Local energies for the Bose–Hubbard model on a strip of four triangles

The bonds ⟨ij⟩ are 1–2, 1–3, 2–3, 2–4, 3–4, 3–5, 4–5, 4–6, 5–6. N bosons have H = −Σ t(bᵢ†bⱼ + bⱼ†bᵢ) + Σ U nᵢ(nᵢ − 1)/2. Enclose the lowest eigenvalue E₀ for
  N = 2; t = 1; U = 6

Bounds are rounded outwards (lower ones down, upper ones up). Percentages come from the rounded numbers as printed.

Use the symmetric wavefunction ψ of the N positions, labelled by the sites' occupations. A hop from a site with n bosons then carries a factor n. No off-diagonal element is positive, so by Perron–Frobenius some ground state is nonnegative and has every symmetry. Up to the site permutation (1 6)(2 5)(3 4), the amplitudes (with their weights) are ψ₁ on 200000 (2), ψ₂ on 110000 (4), ψ₃ on 101000 (4), ψ₄ on 100100 (4), ψ₅ on 100010 (4), ψ₆ on 100001 (2), ψ₇ on 020000 (2), ψ₈ on 011000 (4), ψ₉ on 010100 (4), ψ₁₀ on 010010 (2), ψ₁₁ on 002000 (2), ψ₁₂ on 001100 (2). The weight w counts the configurations that share an amplitude, times N!/Π nᵢ!. H is symmetric for the squared norm Σ wψ², and ⟨H⟩ = Σ wψ(Hψ)/Σ wψ². On the amplitudes, H acts as
  (Hψ)₁ = 6ψ₁ − 2ψ₂ − 2ψ₃
  (Hψ)₂ = −ψ₁ − ψ₃ − ψ₄ − ψ₇ − ψ₈
  (Hψ)₃ = −ψ₁ − ψ₂ − ψ₄ − ψ₅ − ψ₈ − ψ₁₁
  (Hψ)₄ = −ψ₂ − ψ₃ − ψ₅ − ψ₆ − ψ₉ − ψ₁₂
  (Hψ)₅ = −ψ₃ − ψ₄ − ψ₆ − ψ₉ − ψ₁₀
  (Hψ)₆ = −2ψ₄ − 2ψ₅
  (Hψ)₇ = −2ψ₂ + 6ψ₇ − 2ψ₈ − 2ψ₉
  (Hψ)₈ = −ψ₂ − ψ₃ − ψ₇ − ψ₉ − ψ₁₀ − ψ₁₁ − ψ₁₂
  (Hψ)₉ = −ψ₄ − ψ₅ − ψ₇ − ψ₈ − ψ₁₀ − ψ₁₁ − ψ₁₂
  (Hψ)₁₀ = −2ψ₅ − 2ψ₈ − 2ψ₉
  (Hψ)₁₁ = −2ψ₃ − 2ψ₈ − 2ψ₉ + 6ψ₁₁ − 2ψ₁₂
  (Hψ)₁₂ = −2ψ₄ − 2ψ₈ − 2ψ₉ − 2ψ₁₁
The row sums are 2, −5, −6, −6, −5, −4, 0, −7, −7, −6, −2, −8, so E₀ ≥ −8 (Gershgorin).

For any positive ψ, the lowest level is a weighted average of the entry-by-entry ratios Hψ/ψ, as the overlap of ψ with that nonnegative ground state shows. So the least ratio is a lower bound (Barta), while ⟨H⟩ is an upper bound. ψ = (1, 3, 3, 4, 3, 3, 2, 4, 4, 4, 3, 5) gives Hψ = (−6, −14, −18, −21, −18, −14, −10, −24, −25, −22, −14, −30), with ratios of about −6, −4.67, −6, −5.25, −6, −4.67, −5, −6, −6.25, −5.5, −4.67, −6. The least gives E₀ ≥ −25/4 = −6.25, and ⟨H⟩ = (−12 − 168 − 216 − 336 − 216 − 84 − 40 − 384 − 400 − 176 − 84 − 300)/(2 + 36 + 36 + 64 + 36 + 18 + 8 + 64 + 64 + 32 + 18 + 50) = −604/107 ≤ −5.6448.

ψ = (4, 9, 11, 13, 11, 9, 7, 16, 16, 15, 11, 20) gives Hψ = (−16, −51, −64, −76, −64, −48, −40, −89, −93, −86, −60, −112), with ratios of about −4, −5.67, −5.82, −5.85, −5.82, −5.33, −5.71, −5.56, −5.81, −5.73, −5.45, −5.6. The least gives E₀ ≥ −76/13 ≥ −5.8462, and ⟨H⟩ = (−128 − 1836 − 2816 − 3952 − 2816 − 864 − 560 − 5696 − 5952 − 2580 − 1320 − 4480)/(32 + 324 + 484 + 676 + 484 + 162 + 98 + 1024 + 1024 + 450 + 242 + 800) = −165/29 ≤ −5.6896.

Hence −5.8462 ≤ E₀ ≤ −5.6896, a gap of 2.8% of the trial energy's depth below the best unsymmetrized configuration (at 0). Numerically (uncertified) E₀ ≈ −5.6938, so the lower bound has 97% of the slack.